Slowest relaxation of a stirred mixture of 2 species

N particles react by
2A ⇌ A + B, k = 4 forward, 2 back
2A ⇌ 2B, k = 12 forward, 3 back
A + B ⇌ 2B, k = 6 forward, 3 back
at rates k·nn′/N, or k·n(n − 1)/N for like reactants. Bound the master equation's least nonzero decay rate Δ, over all compositions, as N → ∞.

All bounds are rounded outwards (lower ones down, upper ones up). The percentage width comes from the printed bounds.

Write dp/dt = −Hp/N. Detailed balance holds at A:B = 1:2, so H is similar to a sum of positive terms hᵢⱼ, one for each pair of particles. Two particles: H = [[32,−2,−6], [−8,8,−6], [−24,−6,12]] on AA,AB,BB. So a pair term has norm at most 37.662.

Upper bounds. The fractions obey a′ = −28a² − 4ab + 9b², b′ = 28a² + 4ab − 9b². Near an equilibrium, linear observables are eigenfunctions up to an error of order 1/√N, so each nonzero eigenvalue x of the linearized dynamics is at least Δ. Its matrix is minus the Jacobian. For example, by composition A:B,
1:2 has [[64,−32], [−64,32]]/3, x(x − 32) = 0, so Δ ≤ 32.

Lower bounds. H² sums products of pair terms that coincide (≥ 0), share one particle (T) or are disjoint (R ≥ 0). If T + tR ≥ κH for n particles and some fixed t, averaging over the n-subsets of N particles gives T + tR(n − 3)/(N − 3) ≥ κH(N − 2)/(n − 2). For large N the left side is at most H², so Δ ≥ κ/(n − 2). For n = 3, κ is the least generalized eigenvalue away from the zero mode. On the class of connected states on which H acts:
AAA,AAB,ABB,BBB: H = [[96,−4,−6,0], [−24,48,−10,−18], [−72,−20,28,−18], [0,−24,−12,36]], T = [[6192,−368,−452,180], [−2208,1616,−240,−576], [−5424,−480,1076,−576], [1440,−768,−384,972]], 7κ³ − 863κ² + 32008κ − 369720 = 0, κ = 24.77
So Δ ≥ 24.7.
For n = 4, t = 1, κ is the least generalized eigenvalue away from the zero mode. On the class of connected states on which H acts:
AAAA,AAAB,AABB,ABBB,BBBB: H = [[192,−6,−6,0,0], [−48,120,−14,−18,0], [−144,−42,76,−24,−36], [0,−72,−32,60,−36], [0,0,−24,−18,72]], T + R = [[30912,−1488,−1272,252,216], [−11904,12672,−1632,−2148,1152], [−30528,−4896,6888,−1512,−2952], [8064,−8592,−2016,4992,−3168], [3456,2304,−1968,−1584,4752]], κ = 56.66
So Δ ≥ 28.3.

Lower bounds on Δ as n grows. Knabe's version uses only the n-particle gap ε and the pair term's norm, and the other columns are κ/(n − 2):
n | largest matrix | gap ε of H ≥ | Knabe (ε − 37.662)/(n − 2) | t = 0 | t = 1 | t = 100 | seconds
3 | 4 | 41.86 | 4.198 | 24.7 | 24.7 | 24.7 | 0.01
4 | 5 | 81.92 | 22.129 | 25.3 | 28.3 | 31.932 | 0.02
5 | 6 | 122.1 | 28.146 | 25.6 | 29.7 | 31.967 | 0.01
7 | 8 | 187.6 | 29.9876 | 25.9 | 30.6 | 31.984 | 0.02
10 | 11 | 284.1 | 30.8 | 26.0 | 31.19 | 31.9910 | 0.02
15 | 16 | 444.4 | 31.2 | 26.1 | 31.50 | 31.9947 | 0.02
25 | 26 | 764.6 | 31.606 | 26.1 | 31.72 | 31.9971 | 0.02

So 31.9971 ≤ Δ ≤ 32, a width of 0.0091% of the upper bound. A worst state (uncertified) at n = 25, t = 100 has mean composition 35:65%, against 33:67% for the best equilibrium above.